An acceptor in a spherical valence band under uniaxial strain

The Luttinger parameters are γ₁ = 1 and γ₂ = γ₃ = 0.35. With spin-3/2 matrices J, in effective atomic units, H = 0.9375p² − 0.35(p·J)² − 0.05J_z² − 1/r. Enclose E, the lowest level with F_z = L_z + J_z = 5/2 and odd parity, in the 3D continuum.

Bounds are rounded outwards (lower ones down, upper ones up), and each ε up to which W ≥ 0 is proved is rounded down. Gaps and percentages come from the printed numbers.

The bands' inverse masses are 0.3 and 1.7. At p = 0 the states J_z = 3/2, 1/2, −1/2, −3/2 have energies −0.1125, −0.0125, −0.0125 and −0.1125, so the lowest edge is E₀ = −0.1125. The kinetic energy is ½p·Gp for a 12×12 matrix G, whose symmetric choice has eigenvalues −0.4 (×4), 1.35 (×6) and 2.75 (×2). The momenta commute, so 0.7iε_abc J_c can be added to G_ab for free, which makes them 0.3 (×10) and 4.5 (×2).

The kinetic energy is at least 0.15p², and the sector's lowest Coulomb level has n = 2, so E ≥ −1/(2·0.3·2²) − 0.1125 ≥ −0.5292. From above, the trial function r e^(−λr) with nℓ, m, spin = 2p, 1, 3/2 has ⟨H⟩ = 0.57λ² − 0.5λ − 0.1125, and λ = 0.44 gives E ≤ −0.2221.

To prove E ≥ ε, show that H − ε has no negative eigenvalue. For a share t of the kinetic energy, write H − ε = [t(p² + λ²)/2 − 1/r] + W. The bracket is diagonal in the Sturmians, which are Coulomb functions with the common exponent λ and ⟨1/r⟩ = 1. Its entries are tλn − 1, with n = radial nodes + ℓ + 1, so only the first few are negative. W is a sum of squares ‖Xψ‖². Projecting each Xψ on a few Sturmians can only lower it, and leaves a finite matrix (Bazley–Fox).

Take t = 0.29, λ = 1.3 and ε = −0.3576, so that W = ½p·(G − 0.29)p + diag(0.00005, 0.10005, 0.10005, 0.00005). Drop the last term, which is positive. Let c₁ to c₆ be ψ's coefficients on (nℓ, m, spin) = (2p, 1, 3/2), (3p, 1, 3/2), (4p, 1, 3/2), (4f, 3, −1/2), (4f, 2, 1/2), (4f, 1, 3/2). The bracket is nonnegative on all others, and on these it gives
  −0.246c₁² + 0.131c₂² + 0.508c₃² + 0.508c₄² + 0.508c₅² + 0.508c₆².
Projected on n ≤ 3, the term in p·(G − t)p adds
  0.9216(c₁ + 0.002351c₂ − 0.3147c₃ + 0.8552c₄ − 0.6982c₅ + 0.3824c₆)²
  + 0.006495(c₂ + (√10/5)c₃ − (14√3/85)c₄ + (14√2/85)c₅ − 0.1276c₆)²
  + 0.003250(c₃)²
  + 0.01778(c₄ − (14√6/93)c₅ + (14√5/155)c₆)²
  + 0.01269(c₅ − 0.1267c₆)²
  + 0.01043(c₆)².
The sum has the diagonal 0.676, 0.138, 0.605, 1.20, 0.973, 0.654. Eliminating c₆ down to c₁ gives the pivots 0.654, 0.878, 0.836, 0.540, 0.137, 0.015. With no negative pivots, E ≥ −0.3576.

Now every square is projected on n ≤ N + 1 and ℓ ≤ max ℓ + 1. The upper bound is Rayleigh–Ritz's on n ≤ N, with its own λ, and both are checked in interval arithmetic.
N | max ℓ | functions | λ | t | lower | upper | gap/binding | seconds, given λ
2 | 1 | 1 | 1.3 | 0.29 | −0.358 | −0.222 | 0.68 | 0.1
3 | 2 | 2 | 1.2 | 0.29 | −0.326 | −0.222 | 0.52 | 0.2
4 | 3 | 6 | 1.2 | 0.28 | −0.3158 | −0.3093 | 0.032 | 0.2
6 | 5 | 18 | 1.2 | 0.279 | −0.31380 | −0.31296 | 0.0042 | 0.09
8 | 6 | 34 | 1.5 | 0.17 | −0.31354 | −0.313305 | 0.0012 | 0.2
11 | 7 | 74 | 1.5 | 0.17 | −0.313434 | −0.313392 | 2.1e-4 | 0.2
15 | 8 | 122 | 2 | 0.1 | −0.3134057 | −0.3134006 | 2.5e-5 | 0.3
21 | 9 | 242 | 2.5 | 0.064 | −0.31340257 | −0.31340203 | 2.7e-6 | 0.5
29 | 11 | 442 | 2.5 | 0.064 | −0.313402157 | −0.313402105 | 2.6e-7 | 1
The binding energy obeys 0.200902105 ≤ E₀ − E ≤ 0.200902157, and relative gaps use its lower end. The earlier lower bounds fall short of the best upper one by 107% (heaviest mass) and 22% (the worked projection).

Keeping only the lowest angular momenta, at N = 15 and the same λ, with t searched afresh:
max ℓ | its weight in ψ at N = 29 (uncertified) | lower | upper
1 | 0.6884 | −0.382 | −0.222
3 | 0.3106 | −0.31363 | −0.31295
5 | 9.8e-4 | −0.3134061 | −0.3133993

At N = 15 and λ = 2, a small t leaves more Sturmians with tλn < 1, and a large t makes W ≥ 0 fail sooner:
t | 1/(tλ) | W ≥ 0 is proved up to ε = | lower
0.01 | 50.0 | −0.1325 | none found
0.03 | 16.7 | −0.1725 | none found
0.06 | 8.33 | −0.2325 | −0.3134067
0.1 | 5.00 | −0.3125 | −0.3134057
0.19 | 2.63 | −0.4925 | −0.493

The best Ritz function's moments (uncertified), with the first trial's in brackets, are ⟨1/r⟩ ≈ 0.451 (0.220), ⟨r⟩ ≈ 2.89 (5.68), ⟨p²⟩ ≈ 1.23 (0.194), ⟨J_z⟩ ≈ 1.12 (1.50) and ⟨J_z²⟩ ≈ 1.76 (2.25).

Other levels, bounded the same way:
sector | level | lower | upper | level − E ≥ | ≤
F_z = 3/2, even | 1 | −1.02396 | −1.02387 | −0.71056 | −0.71046
F_z = 1/2, even | 1 | −0.95965 | −0.95952 | −0.64625 | −0.64611
F_z = 3/2, odd | 1 | −0.46264 | −0.46262 | −0.14924 | −0.14921

Varying the coefficient of J_z²:
coefficient of J_z² | E₀ | binding at least | at most
0 | 0 | 0.23027 | 0.23028
−0.025 | −0.05625 | 0.21438 | 0.21440
−0.05 | −0.1125 | 0.20090 | 0.20091
−0.1 | −0.225 | 0.18011 | 0.18013
−0.2 | −0.45 | 0.15584 | 0.15586